Three different atoms in a one-dimensional trap

Atoms A, B and C of masses 4, 6 and 3 move on a continuous line, each in a harmonic trap with ħ = ω = 1. Pairs repel by gδ(x − x′), with g(AB) = 3, g(AC) = 10 and g(BC) = 10. E is the second level of odd parity of the internal motion, without the centre of mass's ½.

Bounds are rounded outwards (lower ones down, upper ones up). Gaps come from the printed numbers.

In mass-scaled coordinates this is a plane oscillator, where a pair of reduced mass μ makes a δ line of strength γ = g√μ: 3√(12/5) = 4.6476 for AB, 10√(12/7) = 13.093 for AC and 10√2 = 14.142 for BC. Each ordering fills a wedge of angle φ, with cos²φ = (12/5) × (12/7)/4² = 9/35 (59.53°) for BAC, cos²φ = (12/5) × 2/6² = 2/15 (68.58°) for ABC and cos²φ = (12/7) × 2/3² = 8/21 (51.89°) for ACB. Free levels are 2, 2, 4, 4, 4, 4, 6, 6, …, and hard cores on all three pairs give 1 + 180°/59.53° in BAC, so 2 ≤ E ≤ 4.024.

In the free states with (1, 0) and (0, 1) quanta along and across AB, √π V = 4.6476 × [[1, 0], [0, 0]] + 13.093 × [[9/35, 0.4371], [0.4371, 26/35]] + 14.142 × [[2/15, −0.3399], [−0.3399, 13/15]] ≈ [[9.900, 0.916], [0.916, 21.983]], with eigenvalues 9.831 and 22.052, so first order estimates 2 + 22.052/√π = 14.442, beyond even the hard-core value.

Weinstein weakens each line by letting it act on only n Hermite modes. With G their free resolvent, each negative eigenvalue of 1/γ + G(ε) is a level lifted above ε. Take ε = 3.53 and the mode x exp(−x²/2), which leaves 2.03 for the motion across. On one line G = Γ(−0.765)/2Γ(−0.265) = 0.5381. Between lines whose directions differ by θ, √π G = Σⱼ C(2j, j) 4⁻ʲ cos²ʲ⁻¹θ (cos²θ − 2j sin²θ)/(2j + 2 − ε):
AB and AC, θ = 59.53°: √(9/35) × [−1/1.53 − (43/70)/0.47 − (513/1960)/2.47 − (243/2800)/4.47 − 0.0264/6.47 + …], so the whole series gives G = −0.5983
AB and BC, θ = 68.58°: √(2/15) × [−1/1.53 − (4/5)/0.47 − (1/6)/2.47 − (19/675)/4.47 − (119/27000)/6.47 + …], so G = −0.5007
AC and BC, θ = 180° − 51.89°: −√(8/21) × [−1/1.53 − (3/7)/0.47 − (44/147)/2.47 − (200/1323)/4.47 − (640/9261)/6.47 + …], so G = 0.6047.
On AB, AC and BC, 1/γ + G = [[0.2152 + 0.5381, −0.5983, −0.5007], [−0.5983, 0.0764 + 0.5381, 0.6047], [−0.5007, 0.6047, 0.0707 + 0.5381]], with eigenvalues −0.0098, 0.190 and 1.80. Of two free levels under 3.53, one can stay, so E ≥ 3.53. At 3.58, [[0.839, −0.638, −0.538], [−0.638, 0.700, 0.636], [−0.538, 0.636, 0.695]] lifts zero of two, too few.

Rayleigh–Ritz with polynomials in each wedge's polar coordinates gives upper bounds. Gaps are relative to the shift from 2, about 1.81.
n | trial functions | lower | upper | gap | time
1 | hard cores | 3.53 | 4.03 | 28% | 0.12 s
2 | 18 | 3.804 | 3.886 | 4.5% | 0.15 s
4 | 60 | 3.81252 | 3.81311 | 0.033% | 0.18 s
8 | 126 | 3.813024 | 3.813084 | 0.0033% | 0.25 s
16 | 270 | 3.8130756 | 3.8130832 | 0.00042% | 0.49 s
32 | 432 | 3.8130820 | 3.8130832 | 6.6×10⁻⁵% | 1.1 s
So 3.8130820 ≤ E ≤ 3.8130832. Eight modes give 3.730 without AB (whose trial ⟨V⟩ is 0.061), 3.387 without AC (whose trial ⟨V⟩ is 0.083) and 3.631 without BC (whose trial ⟨V⟩ is 0.020).

The same methods enclose the other low levels of this symmetry.
level | free | bounds (lower at n = 8) | all cores hard
lowest | 2 | [3.353975, 3.354049] | 1 + 180°/68.58° ≈ 3.625 in ABC
third | 4 | [4.321656, 4.321674] | 1 + 180°/51.89° ≈ 4.469 in ACB
fourth | 4 | [5.29543, 5.29574] | 3 + 180°/68.58° ≈ 5.625 in ABC
fifth | 4 | [5.77877, 5.77907] | 3 + 180°/59.53° ≈ 6.024 in BAC
sixth | 4 | [5.937151, 5.937163] | 1 + 360°/68.58° ≈ 6.249 in ABC

Scaling all couplings:
g(AB), g(AC), g(BC) | lower at n = 16 | upper
0.3, 1, 1 | 2.8671487 | 2.8671532
1.5, 5, 5 | 3.6621860 | 3.6621957
6, 20, 20 | 3.9035406 | 3.9035470
30, 100, 100 | 3.9964832 | 3.9964891